Spectral gap of wires joined as a wheel with seven spokes

The wires are AD, AE, AG, BH, EF, FG of length 2; AB, AC, AF, AH, BC, CD, DE, GH of length 3. The Hamiltonian is −d²/dx², with ψ continuous and outgoing slopes that add up to zero at each vertex, so λ₁ = 0. Bound the gap λ₂. How far does it fall when a wire is cut at its midpoint?

Bounds are rounded outwards (lower ones down, upper ones up). Percentages and ratios come from the printed bounds.

No single cut disconnects the graph, so rearrangement compares it with a ring of the same length 36: λ₂ ≥ π²/324 ≥ 0.0304.

From above, take ψ linear on each wire, with A = 2, B = −11, C = −12, D = 0, E = 9, F = 12, G = 7, H = −4.

wire | ℓ | ∫ψ′² | ∫ψ | ∫ψ²
AB | 3 | 169/3 | −27/2 | 103
AC | 3 | 196/3 | −15 | 124
AD | 2 | 2 | 2 | 8/3
AE | 2 | 49/2 | 11 | 206/3
AF | 3 | 100/3 | 21 | 172
AG | 2 | 25/2 | 9 | 134/3
AH | 3 | 12 | −3 | 12
BC | 3 | 1/3 | −69/2 | 397
BH | 2 | 49/2 | −15 | 362/3
CD | 3 | 48 | −18 | 144
DE | 3 | 27 | 27/2 | 81
EF | 2 | 9/2 | 21 | 222
FG | 2 | 25/2 | 19 | 554/3
GH | 3 | 121/3 | 9/2 | 37
all | 36 | 2179/6 | 2 | 5140/3

With its mean removed, λ₂ ≤ (2179/6)/(5140/3 − 2²/36) = 6537/30838 ≤ 0.2120.

On all such functions, ∫ψ′² − 0.21∫ψ² has the diagonal (1.573, 0.6067, 0.37, 0.6067, 0.8433, 0.8433, 0.8433, 0.6067) and the off-diagonals −0.57 for ℓ = 2 and −0.4383 for ℓ = 3. Of its pivots 1.57, 0.485, −0.400, 1.87, 0.877, 0.480, 0.067, 0.086, one is negative, so these functions' gap exceeds 0.21. The rest of a general ψ vanishes at the vertices, adds its energy without a cross term, and costs at least π²/9. By Cauchy–Schwarz, 1/λ₂ ≤ 1/0.21 + 9/π², so λ₂ ≥ 0.1762. Dividing the wires into equal elements, the same two arguments give:

length | nodes | lower | upper | width/upper | time
1 | 30 | 0.1891 | 0.1929 | 2.0% | 2 ms
1/2 | 66 | 0.18969 | 0.19062 | 0.49% | 4 ms
1/4 | 138 | 0.18981 | 0.19005 | 0.13% | 10 ms
1/8 | 282 | 0.189848 | 0.189906 | 0.031% | 70 ms

On a wire of length ℓ, a solution of energy k² is fixed by its end values, which allows an exact count. The number of levels below k² is Σ⌊kℓ/π⌋ plus the number of negative Gaussian pivots of the vertex matrix with diagonal Σ cot kℓ and off-diagonals −1/sin kℓ.

Here every kℓ is below π, so only the pivots count.

k | pivots, A to H | count
0.43572 | 3.60, 1.08, −1.13, 3.89, 1.95, 1.06, 0.025, 0.0050 | 1
0.43573 | 3.60, 1.08, −1.13, 3.88, 1.95, 1.06, 0.024, −0.0016 | 2

The count alone gives 0.1898519 ≤ λ₂ ≤ 0.1898607, and its lower bound is 6.2 times the first one.

A cut only removes a constraint, so it cannot raise λ₂. The same count is repeated for each wire.

cut | trial ψ at its vertices | new λ₂ ≥ | new λ₂ ≤ | change of midpoint
AC | 2, −12 | 0.12226 | 0.12227 | −36%
AB | 2, −11 | 0.12960 | 0.12961 | −32%
CD | −12, 0 | 0.12251 | 0.12252 | −35%
GH | 7, −4 | 0.12832 | 0.12833 | −32%
AF | 2, 12 | 0.15217 | 0.15218 | −20%
DE | 0, 9 | 0.13855 | 0.13856 | −27%
AE | 2, 9 | 0.14407 | 0.14408 | −24%
BH | −11, −4 | 0.11854 | 0.11855 | −38%
AH | 2, −4 | 0.13711 | 0.13712 | −28%
AG | 2, 7 | 0.14385 | 0.14386 | −24%
FG | 12, 7 | 0.14097 | 0.14098 | −26%
EF | 9, 12 | 0.14550 | 0.14551 | −23%
AD | 2, 0 | 0.13029 | 0.13030 | −31%
BC | −11, −12 | 0.11597 | 0.11598 | −39%

Among these, the largest fall is 39%, for BC.